Two-sided bounds for a Dirac particle in a half-screened charge

In the continuum in three dimensions (ħ = c = 1, unit mass), the radial Dirac equations are G′ + κG/r = (1 + E − V)F and F′ − κF/r = (1 − E + V)G, with V = −0.3(1 + e^(−r))/r. The less singular solution is taken at r = 0. Bound the lowest level above −1 for κ = −3 (3d5/2), κ = 2 (3d3/2) and κ = −4 (4f7/2). Errors are relative to the binding energy 1 − E.

Bounds are rounded outwards (lower ones down, upper ones up). Errors come from the printed numbers.

Eliminating F shows that Q = ∫[(G′ + κG/r)²/(1 + E − V) + (1 − E + V)G²] dr vanishes on an eigenfunction. Its denominator is positive for E > −1, as V ≤ 0. Completing the square with any guess y(r) for −F/G gives Q ≥ ∫(1 + y²)(L − E)G² dr, where L = V + (1 − y² + y′ − 2κy/r)/(1 + y²). So E ≥ inf L. Since Q falls as E rises, any G with Q < 0 at a trial energy under 1 puts a level below it (Talman's minimax). Averages are taken in G². From a simple start, and with coefficients from convex optimization, each step adds the term that does best and can be rounded and proved close to its optimum in interval arithmetic, with near ties going to the shorter formula. A few of the others, picked by rank, are compared with it, using unrounded and uncertified optima. The tables give L at a few radii, the lower bound's error, and the time to round and prove it. Errors are measured from the middle of a validated node count's interval.

Take κ = −3 (3d5/2). As V ≥ −0.6/r, E ≥ √(1 − (0.6/3)²) ≥ 0.9797 (305%).
1. With y = 0.152 − 0.10187r/√(1 + r²), y′ + 6y/r = 0.912/r − 0.10187(7 + 6r²)/(1 + r²)^(3/2) and L ≥ 0.9949836, tightest at r ≈ 31.
2. Adding r/√(25 + r²) removes 91% of the error. That gain would be 81% as large with e^(−0.1r) and 23% with r/(5 + r). With y = 0.203 − 0.15896r/√(1 + r²) + 0.0060883r/√(25 + r²), y′ + 6y/r = 1.218/r − 0.15896(7 + 6r²)/(1 + r²)^(3/2) + 0.0060883(175 + 6r²)/(25 + r²)^(3/2) and L ≥ 0.99498689, tightest at r ≈ 22 and ∞.
A node count gives 0.9949872077 < E < 0.9949872078.
step | L(10) | L(22) | L(33) | L(48) | L(70) | error | time
1 | 0.995087 | 0.9949857 | 0.9949836 | 0.9949845 | 0.9949855 | 0.072% | 0.1 s
2 | 0.9949974 | 0.99498690 | 0.99498698 | 0.99498702 | 0.99498702 | 0.0063% | 0.4 s
G = r³ e^(−0.1r) has ⟨V⟩ = −46657/4665600 ≈ −0.0100002143 and ⟨0.1²/(1.99498738 − V)⟩ ≈ 0.0049875868, whose sum is below −0.00501262, so E ≤ 0.99498738 (0.0034%). G = r^2.98 e^(−0.0998r) has ⟨V⟩ ≈ −0.01004720892 and ⟨(0.02/r + 0.0998)²/(1.99498722 − V)⟩ ≈ 0.00503442027, whose sum is below −0.00501278, so E ≤ 0.99498722 (0.00024%). The Schrödinger equation gives about 0.9949998, rest mass included, which these bounds exclude even without the node count.

Take κ = 2 (3d3/2).
1. With y = −2.5 + 2.5508r/(1 + r), y′ − 4y/r = 10/r − 2.5508(3 + 4r)/(1 + r)² and L ≥ 0.99485, tightest at r ≈ 24 and ∞.
2. Adding r/(1 + r²) removes 98% of the error. That gain would be 98% as large with r/√(25 + r²). With y = −0.22 + 0.27015r/(1 + r) − 2.2235r/(1 + r²), y′ − 4y/r = 0.88/r − 0.27015(3 + 4r)/(1 + r)² + 2.2235(3 + 5r²)/(1 + r²)² and L ≥ 0.9949589, tightest at r ≈ 37.
3. Adding r/(25 + r²) removes 67% of the error. That gain would be 145% as large with r/√(1 + r²) (which couldn't be rounded and proved close to its optimum). With y = −0.44 + 0.490259r/(1 + r) − 2.085r/(1 + r²) + 0.07263r/(25 + r²), y′ − 4y/r = 1.76/r − 0.490259(3 + 4r)/(1 + r)² + 2.085(3 + 5r²)/(1 + r²)² − 0.36315(15 + r²)/(25 + r²)² and L ≥ 0.99496077, tightest at r ≈ 12, 31 and ∞.
A node count gives 0.9949616847 < E < 0.9949616848.
step | L(10) | L(21) | L(33) | L(48) | L(70) | error | time
1 | 0.99704 | 0.99487 | 0.99488 | 0.99491 | 0.99493 | 2.2% | 0.1 s
2 | 0.9949822 | 0.9949607 | 0.9949591 | 0.9949596 | 0.9949624 | 0.055% | 0.2 s
3 | 0.99496250 | 0.99496092 | 0.99496078 | 0.99496088 | 0.99496098 | 0.018% | 0.6 s
G = r³ e^(−0.1r) has ⟨V⟩ = −46657/4665600 ≈ −0.010000214 and ⟨(5/r − 0.1)²/(1.9949628 − V)⟩ ≈ 0.004962940, whose sum is below −0.0050372, so E ≤ 0.9949628 (0.022%). G = r^2.95 e^(−0.0996r) has ⟨V⟩ ≈ −0.01012906819 and ⟨(4.95/r − 0.0996)²/(1.99496172 − V)⟩ ≈ 0.00509078021, whose sum is below −0.00503828, so E ≤ 0.99496172 (0.00070%).

Take κ = −4 (4f7/2). As V ≥ −0.6/r, E ≥ √(1 − (0.6/4)²) ≥ 0.98868 (302%).
1. With y = 0.0375578 + 0.038e^(−0.5r), y′ + 8y/r = 0.3004624/r + 0.019(16/r − 1)e^(−0.5r) and L ≥ 0.99718277, tightest at r ≈ 14 and ∞.
2. Adding r/√(4 + r²) removes 96% of the error. That gain would be about as large with e^(−0.1r). With y = 0.03867 + 0.037e^(−0.5r) − 0.0011172r/√(4 + r²), y′ + 8y/r = 0.30936/r + 0.0185(16/r − 1)e^(−0.5r) − 0.0044688(9 + 2r²)/(4 + r²)^(3/2) and L ≥ 0.997183503, tightest at r ≈ 57.
A node count gives 0.9971835332 < E < 0.9971835333.
step | L(20) | L(40) | L(58) | L(80) | L(100) | error | time
1 | 0.99718432 | 0.99718378 | 0.99718347 | 0.99718329 | 0.99718319 | 0.027% | 0.2 s
2 | 0.997183920 | 0.997183529 | 0.997183504 | 0.997183512 | 0.997183519 | 0.0011% | 0.3 s
G = r⁴ e^(−0.075r) has ⟨V⟩ ≈ −0.00562500047 and ⟨0.075²/(1.99718356 − V)⟩ ≈ 0.00280855916, whose sum is below −0.00281644, so E ≤ 0.99718356 (0.00095%). G = r^3.99 e^(−0.075r) has ⟨V⟩ ≈ −0.005639098236 and ⟨(0.01/r + 0.075)²/(1.99718354 − V)⟩ ≈ 0.002822631817, whose sum is below −0.00281646, so E ≤ 0.99718354 (0.00024%).

Without the node counts, the best bounds above put E(2) − E(−3) between −0.0000265 and −0.0000251, which fixes the sign of this spin–orbit splitting, and E(−4) − E(2) between 0.00222178 and 0.00222277.